Cutting a 12-site piece of the triangular lattice into fragments: lower bounds in the Hubbard model

The sites, with one orbital each, lie on a triangular grid:

     1   2
   3   4   5   6
 7   8   9  10
      11  12

The 23 nearest-neighbour bonds are 1–2, 3–4–5–6, 7–8–9–10, 11–12, 1–3, 1–4, 2–4, 2–5, 3–7, 3–8, 4–8, 4–9, 5–9, 5–10, 6–10, 8–11, 9–11, 9–12 and 10–12. The Hamiltonian is H = −t Σ hᵢⱼ + U Σ nᵢ↑nᵢ↓, where hᵢⱼ = Σσ (c†ᵢσ cⱼσ + h.c.) hops along a bond. Here t = 1 and U = 3, so energies are in units of t.

We bound E₀, the lowest energy of this finite lattice model with 11 electrons, using interacting pieces of at most four sites.

Bounds are rounded outwards (lower ones down, upper ones up), unless marked “about”. Gaps and percentages come from the printed numbers.

From above, the best determinant found gives −11.878 and a Lanczos vector of spin 1/2 over 731,808 determinants gives E₀ ≤ −13.058, with a hopping energy of −17.8. For a lower bound, put xᵢ = nᵢ − 1 and qᵢ = xᵢ²/2. Since Σxᵢ = −1, the on-site terms equal 3Σqᵢ − 1.5, and any multiple μ(Σxᵢ + 1) can be subtracted. If H is cut into pieces, E₀ is at least the sum of their lowest eigenvalues, each taken over all electron numbers N and spins S (Anderson's bound).

Start with the triangles. Each term is shared equally among those of the 12 pieces that contain it. Here μ = 1.2, which leaves a constant of −2.7. Like pieces share a row.

piece | how many | N, S | energy ≥
−h₁₂ − 0.5(h₁₄ + h₂₄) + 1.5(q₁ + q₂) + 0.5q₄ − 0.6(x₁ + x₂) − 0.2x₄ | 2 | 3, 1/2 | −1.630
−h₁₃ − 0.5(h₁₄ + h₃₄) + 1.5q₁ + q₃ + 0.5q₄ − 0.6x₁ − 0.4x₃ − 0.2x₄ | 2 | 3, 1/2 | −1.739
−0.5(h₂₄ + h₄₅) − h₂₅ + 1.5q₂ + 0.5q₄ + 0.75q₅ − 0.6x₂ − 0.2x₄ − 0.3x₅ | 2 | 3, 1/2 | −1.804
−0.5(h₃₄ + h₃₈ + h₄₈) + q₃ + 0.5q₄ + 0.75q₈ − 0.4x₃ − 0.2x₄ − 0.3x₈ | 2 | 3, 1/2 | −1.134
−(h₃₇ + h₇₈) − 0.5h₃₈ + q₃ + 3q₇ + 0.75q₈ − 0.4x₃ − 1.2x₇ − 0.3x₈ | 2 | 3, 1/2 | −1.931
−0.5(h₄₅ + h₄₉ + h₅₉) + 0.5(q₄ + q₉) + 0.75q₅ − 0.2(x₄ + x₉) − 0.3x₅ | 2 | 2, 0 | −1.311

So E₀ ≥ −2.7 − 2×1.630 − 2×1.739 − 2×1.804 − 2×1.134 − 2×1.931 − 2×1.311 = −21.798. The pieces' ground states disagree: ⟨h₄₅⟩ is 0.59 in {2, 4, 5} but 1.35 in {4, 5, 9} (the symmetry-averaged trial state has 0.77), and ⟨q₄⟩ is 0.053 in {1, 2, 4} but 0.262 in {4, 8, 9} (the trial state has 0.205). Moving a little of a term to the piece where it contributes the higher energy raises the sum.

The next table tunes the shares, then adds a free-electron piece that spans the whole graph (its minimum is −Σ|one-electron levels|), and then lets overlapping pieces trade terms Sᵢ·Sⱼ, xᵢxⱼ and longer hops that cancel in the sum. Each entry has its own tuned μ.

pieces | how many | sites in each | equal | tuned | free piece | trades | gap/hopping energy | seconds
bonds | 23 | 2 | −37.08 | −36.66 | −18.11 | −18.11 | 28% | 1.3
connected triples | 52 | 3 | −26.60 | −20.46 | −16.78 | −16.59 | 20% | 6.8
triangles | 12 | 3 | −21.76 | −20.89 | −16.87 | −16.87 | 21% | 1.1
connected sets of four | 114 | 4 | −24.66 | −16.36 | −15.59 | −15.39 | 13% | 150
fused triangles (joined in pairs where they share a bond) | 13 | 4 | −18.12 | −16.36 | −15.62 | −15.50 | 14% | 1.2

For the connected sets of four, the three steps remove 72%, 7% and 2% of the equal shares' gap. Without the free piece, the tuned bonds, connected triples and triangles do worse than simply dropping U, which gives about −19.14.

Here is a whole certificate on the fused triangles, with the shares from the column “free piece” rounded. Here μ = 0.05, which leaves a constant of −1.55. Five pieces are left with no terms. Copies are images under the symmetry (1↔12, 2↔11, 3↔10, 4↔9, 5↔8, 6↔7). A piece's slack is its mean in the symmetry-averaged trial state less its bound.

piece | copies | N, S | energy ≥ | slack
−0.5h₁₂ − 0.65h₁₃ − 0.45h₁₄ − 0.25h₂₄ − 0.35h₃₄ + 2.85q₁ + 0.45q₂ + q₃ + 1.1q₄ − 0.2x₁ − 0.1x₂ + 0.05x₄ | 2 | 4, 0 | −1.129 | 0.306
−0.25(h₁₂ + h₂₄) − 0.15h₁₄ − 0.3h₂₅ − 0.2h₄₅ + 0.15q₁ + 2q₂ + 0.8q₄ + 0.35q₅ + 0.1x₂ | 2 | 4, 0 | −0.523 | 0.204
−0.2(h₂₄ + h₂₅ + h₄₅) − 0.15(h₄₉ + h₅₉) + 0.55q₂ + 0.9(q₄ + q₅) + 0.3q₉ + 0.05x₄ | 2 | 4, 0 | −0.390 | 0.230
−0.25(h₃₄ + h₄₈) − 0.75h₃₇ − 0.5h₃₈ − 0.7h₇₈ + 2q₃ − 0.1q₄ + 3q₇ + 1.75q₈ − 0.05x₃ + 0.05(x₄ + x₇ + x₈) | 2 | 3, 1/2 | −1.244 | 0.311
−0.25(h₁₂ + h₃₇ + h₆,₁₀ + h₁₁,₁₂) − 0.35(h₁₃ + h₁₀,₁₂) − 0.4(h₁₄ + h₃₄ + h₉,₁₀ + h₉,₁₂) − 0.3(h₂₄ + h₅₆ + h₇₈ + h₉,₁₁) − 0.5(h₂₅ + h₃₈ + h₅,₁₀ + h₈,₁₁) − 0.6(h₄₅ + h₄₈ + h₅₉ + h₈₉) − 0.7h₄₉ + 0.15(x₁ + x₁₂) − 0.05(x₂ + x₁₁) − 0.2(x₄ + x₉) − 0.1(x₅ + x₆ + x₇ + x₈) | 1 | free | −7.629 | 0.592

So E₀ ≥ −1.55 − 2×1.129 − 2×0.523 − 2×0.390 − 2×1.244 − 7.629 = −15.751. The slacks of all copies add up to 2.694, which is this certificate's gap up to rounding, and 23% of that lies in the piece on {3, 4, 7, 8} and its image. The best entry in the table of all the cuts gives −15.39 ≤ E₀ ≤ −13.058.